Delsarte–Yudin bounds for 21 axes on ℝP² with the logarithmic repulsion −ln r

N = 21 undirected axes in ℝ³ act as classical particles. Two at an angle θ have the distance r = sin θ. The energy E sums −ln r over all 210 pairs, and E₀ is its minimum.

Bounds are rounded outwards (lower ones down, upper ones up). Gaps come from the printed bounds.

With t = cos²θ, a pair has f(t) = −½ ln(1 − t). The zonal polynomials of ℝP² are P₁ = (3t − 1)/2, P₂ = (35t² − 30t + 3)/8, P₃ = (231t³ − 315t² + 105t − 5)/16, P₄ = (6435t⁴ − 12012t³ + 6930t² − 1260t + 35)/128, P₅ = (46189t⁵ − 109395t⁴ + 90090t³ − 30030t² + 3465t − 63)/256, … By the addition theorem, each structure factor S_k = 1 + (2/21) Σ_pairs P_k(t) is a sum of squares. For h = Σ c_k P_k,
E = 220.5 c₀ − 10.5 h(1) + Σ_pairs (f − h) + 10.5 Σ_(k≥1) c_k S_k,
so E₀ ≥ 220.5 c₀ − 10.5 h(1) if h ≤ f and c₁, c₂, … ≥ 0.

Where should h touch f? The uniform moments are ⟨t^j⟩ = 1/3, 1/5, 1/7, 1/9, 1/11, … If S₁ to S_m vanished, a particle's 20 partners would have Σ t^j = 21⟨t^j⟩ − 1 = 6, 16/5, 2, 4/3, 10/11, … up to j = m. Rule m, the Gauss or Radau quadrature for these sums, puts w partners at each root t of a polynomial. As f's derivatives are nonnegative, its Hermite interpolant there is an h ≤ f. Each has c_k ≥ 0, and proves E₀ ≥ 10.5 Σ w f. The last column is the rule's own 1 + Σ w P_(m+1)(t), which no real configuration can make negative. All entries are calculated from the unrounded t and w.
m | polynomial | t (w) | f(t) | lower bound | S_(m+1)
1 | 10t − 3 | 3/10 (20) | 0.1783 | 37.4 | −6.1
2 | t(15t − 8) | 0 (8.75), 8/15 (11.25) | 0, 0.3811 | 45.01 | −4.2
3 | 175t² − 130t + 11 | 0.097 (12.61), 0.645 (7.39) | 0.05123, 0.5185 | 47.032 | −2.5
4 | t(33t² − 30t + 5) | 0 (5.12), 0.220 (9.07), 0.689 (5.81) | 0, 0.1241, 0.5844 | 47.4886 | 0
The rule for m = 5 is the same. Rule 4 has S₆ = 6.0, S₇ = −1.4, S₈ = 0.26, S₉ = 0.62, S₁₀ = 0.93.

For an explicit h of degree 4, round the nodes to 0, 0.2, 0.2, 0.7, 0.7 (doubled where h is tangent). Calculated unrounded and shown to 6 decimals, f's divided differences are
order 0: 0, 0.111572, 0.111572, 0.601986, 0.601986
order 1: 0.557859, 0.625, 0.980829, 1.666667
order 2: 0.335706, 0.711659, 1.371675
order 3: 0.537076, 1.320033
order 4: 1.11851
h = 0.557859t + 0.335706t(t − 0.2) + 0.537076t(t − 0.2)² + 1.11851t(t − 0.2)²(t − 0.7)
= 0.480882t + 0.478799t² − 0.693286t³ + 1.11851t⁴
= 0.281292 + 0.715975 P₁ + 0.268795 P₂ + 0.096596 P₃ + 0.022249 P₄.
Here f − h = t(t − 0.2)²(t − 0.7)² f⁽⁵⁾(ξ)/120 ≥ 0, h(1) = 1.38491 and E₀ ≥ 47.483.

Rule 4 violates S₇ ≥ 0. Linear programs go further, with h ≤ f proved in interval arithmetic.
degree | k > 4 held at S_k ≈ 0 | nearest shells t (w) with w ≥ 0.01, uncertified | lower bound | next S_k ≤ −0.002 (k ≤ 18) | seconds
7 | 7 | 0.01 (5.74), 0.233 (8.53), 0.691 (5.73) | 47.5011 | S₈ = −1.2 | 0.03
8 | 7, 8 | 0.115 (3.36), 0.263 (6.52), 0.694 (5.63) | 47.5125 | S₉ = −0.48 | 0.04
9 | 7, 8, 9 | 0.17 (5.06), 0.292 (4.23), 0.694 (5.58) | 47.5158 | S₁₄ = −0.31 | 0.04
14 | 7, 8, 9, 14 | 0.172 (5.12), 0.293 (4.13), 0.694 (5.58) | 47.5159 | S₁₈ = −0.20 | 0.05
18 | 7, 8, 9, 15, 18 | 0.213 (0.36), 0.295 (4), 0.694 (5.58) | 47.5159 | – | 0.09

The best of 1000 numerical descents has, numerically, the point group Ih, 2 kinds of site (15 + 6) and the Delaunay coordinations 5 (×6), 6 (×15). Its pairs lie at t = 0 (×45), 0.095 (×30), 1/5 (×15), 1/4 (×30), 0.276 (×30), 0.655 (×30), 0.724 (×30), where f = 0, 0.05018, 0.1116, 0.1438, 0.1618, 0.5314, 0.6430 (at the unrounded t). Its verified energy gives 47.5159 ≤ E₀ ≤ 47.5777. Random positions average 64.44, so the correlation energy (the amount that the upper bound saves) is 16.86. Relative to the correlation energy, the gap is 60% at degree 1, 15% at 2, 3.2% at 3, 0.53% at 4, 0.45% at 7, 0.39% at 8, 0.37% at 9, 0.37% at 14 and 0.37% at 18.

Of the remaining gap of 0.0618, Σ (f − h) supplies 40.2% (all shares are uncertified, and from unrounded values). Here the trial's pairs are assigned to the relaxed optimum's nearest shell in t:
r | partners, relaxed | partners, trial | share of gap
0.553 | 5.58 | 5.71 | 39.2%
0.840 | 4.00 | 2.86 | under 0.1%
0.887 | 0.36 | 4.29 | under 0.1%
0.910 | 4.87 | 2.86 | 1.0%
0.994 | 2.59 | 0 | 0%
1.000 | 2.60 | 4.29 | under 0.1%
The S_k supply 59.8%, with 0.2% from those that the next table leaves out. Forbidding P_k at degree 18 adds the last column to the relative gap. A 0 means zero within the solvers' tolerance.
k | c_k | relaxed S_k | trial S_k | share of gap | loss
1 | 0.711 | 0 | 0 | 0% | 247%
2 | 0.261 | 0 | 0 | 0% | 50%
3 | 0.0907 | 0 | 0.036 | 55.7% | 12%
4 | 0.0207 | 0 | 0 | 0% | 2.5%
5 | 0 | 0.39 | 0.47 | 0% | 0
6 | 0 | 4.7 | 4.5 | 0% | 0
7 | 0.00290 | 0 | 0 | 0% | 0.070%
8 | 0.00266 | 0 | 0.069 | 3.1% | 0.042%
18 | 2.10×10⁻⁵ | 0 | 2.1 | 0.8% | 0.00018%

No slack term can exceed the gap, so a ground state has every r ≥ 0.35 (by interval bounds on the last f − h; the trial's least is 0.526) and S₁ ≤ 0.0618/(10.5c₁) ≤ 0.0083.